The second [3,1]Fᵉ level of four electrons on a many-valley donor of charge 18, by projecting the repulsion

In an isotropic effective-mass model, four electrons with spin and valley labels are bound to a fixed charge Z = 18. In the continuum and in effective hartree, H = Σᵢ(pᵢ²/2 − 18/rᵢ) + Σᵢ<ⱼ 1/rᵢⱼ. The sector [3,1]Fᵉ has an orbital function of Young symmetry [3,1] (three electrons can share an orbital, but not four), L = 3 and even parity, with multiplets at E₁ ≤ E₂ ≤ …. Enclose E₂.

Bounds and ranges are rounded outwards (lower ends down, upper ends up), with the blocks' levels rounded down. The shares kept and each step's gap come from the printed numbers.

Without repulsion the orbitals lie at −162/n², and [3,1]Fᵉ begins with 1s²2p4f (two levels) at −374.625; 1s²2p5f (two levels) at −370.98. So E₂ ≥ −374.625. As Z → ∞ the second level becomes 1s²2p4f. The hydrogenic Slater integrals of 1s²2p4f, in units of Z, are F⁰ = 5/8 for 1s²; F⁰ = 59/243, G¹ = 112/2187 for 1s2p; F⁰ = 122069/1953125, G³ = 704/48828125 for 1s4f; F⁰ = 14713/236196, F² = 4085/413343, G² = 4784/1594323, G⁴ = 1040/531441 for 2p4f.

For a projector P on pair functions, Cauchy–Schwarz gives 1/r₁₂ ≥ P(P r₁₂ P)⁻¹P (Bazley). With a single function this replaces ⟨1/r₁₂⟩ by 1/⟨r₁₂⟩. At Z = 18 the six pairs of 1s²2p4f [3,1]Fᵉ are:
pair | number | ⟨1/r₁₂⟩ | ⟨r₁₂⟩ | share kept
1s² [2]S | 1 | F⁰ = 11.25 | 0.1215 | 73%
1s2p [1,1]P° | 0.00001 | F⁰ − G¹/3 = 4.063 | 0.2990 | 82%
1s2p [2]P° | 2.0000 | F⁰ + G¹/3 = 4.678 | 0.2838 | 75%
1s4f [1,1]F° | 1.3304 | F⁰ − G³/7 = 1.125 | 1.003 | 89%
1s4f [2]F° | 0.6696 | F⁰ + G³/7 = 1.125 | 1.003 | 89%
2p4f [1,1]Fᵉ | 0.6695 | F⁰ − F²/5 + 3G²/35 − G⁴/21 = 1.089 | 1.040 | 88%
2p4f [2]Fᵉ | 0.3305 | F⁰ − F²/5 − 3G²/35 + G⁴/21 = 1.083 | 1.041 | 89%
Summed over pairs, that keeps 18.2 of a repulsion of 23.9.

Let P cover all pairs from 1s, 2p, 4f, so that an electron outside this set feels no repulsion. Lower all omitted orbitals of each l to the first of them, written for instance ≥5f (Fox). This comparison Hamiltonian splits into blocks. The inner block, with all four in the set, has 30 states, starting at −356.633 and −356.365. The others have infinitely degenerate levels. Here are the lowest few, one for each symmetry of the core, which is named by its largest component:
1s²2p [2,1]P° + ≥5f: −349.462 − 162/25 ≥ −355.942
1s²2p [3]P° + ≥5f: −349.194 − 162/25 ≥ −355.674
1s² [2]S + ≥3d, ≥3d: −315.741 − 162/9 − 162/9 ≥ −351.741
1s²4f [2,1]F° + ≥3p: −323.873 − 162/9 ≥ −341.873
No such block undercuts −356.365, so E₂ ≥ −356.365.

Next we add hydrogenic shells or compact orbitals r^(l+j) exp(−36r), j = 0, 1, …, whose one-electron levels are also replaced by lower bounds. Compact (1,1) means one s and one p in all. At each step E₂ lies above the lesser of the two block columns, and below full CI in the same orbitals, all verified in interval arithmetic. Gaps are relative to 23.016, the best CI energy's rise above −374.625, and times leave out the integrals and the other moves.
step | added | states | inner block's second level | lowest other block | CI | gap | seconds | other moves tried, and their gaps
1 | 1s, 2p, 4f | 30 | −356.365 | [2,1]P° + ≥5f at −355.942 | −350.685 | 25% | 0.5 | –
2 | compact (1,1) | 108 | −353.960 | [2,1]P° + ≥5f at −353.620 | −350.800 | 14% | 0.2 | 3p, 5f: 21%
3 | compact (2,2,1) | 617 | −353.039 | [2,1]P° + ≥5f at −352.815 | −350.979 | 9.0% | 0.7 | 3p, 5f: 9.9%
4 | 3p, 5f | 2315 | −352.764 | [2,1]P° + ≥6f at −350.653 | −351.477 | 5.6% | 0.9 | compact (3,3,2,1): 6.3%
5 | compact (3,3,2,1) | 9970 | −352.363 | [2,1]P° + ≥6f at −350.325 | −351.560 | 3.5% | 3.4 | 4p, 6f: 5.0%
6 | compact (5,4,3,2) | 31190 | −352.181 | [2,1]P° + ≥6f at −350.168 | −351.609 | 2.5% | 9.8 | 4p, 6f: 3.1%
Thus −352.181 ≤ E₂ ≤ −351.609, from step 6.

These diagnostics are uncertified, and use unrounded values. The last CI state's repulsion of 22.0 comes mainly from the pair symmetries below. The fourth column is the share that the projection misses in each step's own CI state. The last is how far the second inner level, whichever state that then is, falls if this symmetry's repulsion is dropped.
symmetry | pairs | repulsion | missed at steps 1–6 | fall
[2]S | 1.00 | 10.9 | 27%, 6.6%, 3.3%, 3.3%, 2.4%, 1.9% | 10.9
[2]P° | 2.00 | 8.27 | 25%, 15%, 6.9%, 5.0%, 2.3%, 1.5% | 6.02
[1,1]F° | 1.33 | 1.26 | 11%, 11%, 11%, 3.2%, 3.2%, 3.0% | 0.519
[2]F° | 0.67 | 0.635 | 11%, 11%, 11%, 3.2%, 3.1%, 3.0% | 0.536
[1,1]Fᵉ | 0.67 | 0.615 | 12%, 12%, 12%, 4.3%, 4.3%, 4.3% | 0.313
[2]Fᵉ | 0.33 | 0.302 | 11%, 11%, 11%, 3.9%, 3.9%, 3.8% | 0.137
In all 0.43 is missed, 49% of it in [2]S pairs, against a last gap of 0.572. Traces aside, the CI state (in brackets, the inner block's) has 2.000 (2.000) s, 1.000 (1.000) p and 1.000 (1.000) f electrons, and in unscreened orbitals it includes 90.4% (93.6%) 1s²2p4f, 7.7% (4.1%) 1s²2p5f and 1.4% (1.2%) 1s²3p4f.

A core with L = 0 and even parity can't couple with a free electron to Fᵉ. The [3,1]Fᵉ continuum starts at the lowest [2,1]P° level of three electrons, which a separate calculation puts in [−345.35, −345.34]. So E₂ is bound by 6.25 to 6.85. Step 6's other eigenvalues put E₁ in [−352.805, −352.331]. With the inner block's next level in place of its second, the lower bound on E₃ first clears −351.609 at step 4, with −350.737, and reaches −350.253 at step 6, which proves E₃ − E₂ ≥ 1.356.

Beyond first order, Δ = E₂ + (37/32)Z² − 1.33011Z lies in [−1.498, −0.925]. Projection and CI at other charges give:
Z = 6 (1s, 2p–3p, 3d, 4f–8f + 14 compact): E₂ in [−34.791, −34.644], Δ in [−1.147, −0.999]
Z = 10 (1s, 2p–3p, 3d, 4f–7f + 14 compact): E₂ in [−103.558, −103.292], Δ in [−1.235, −0.968]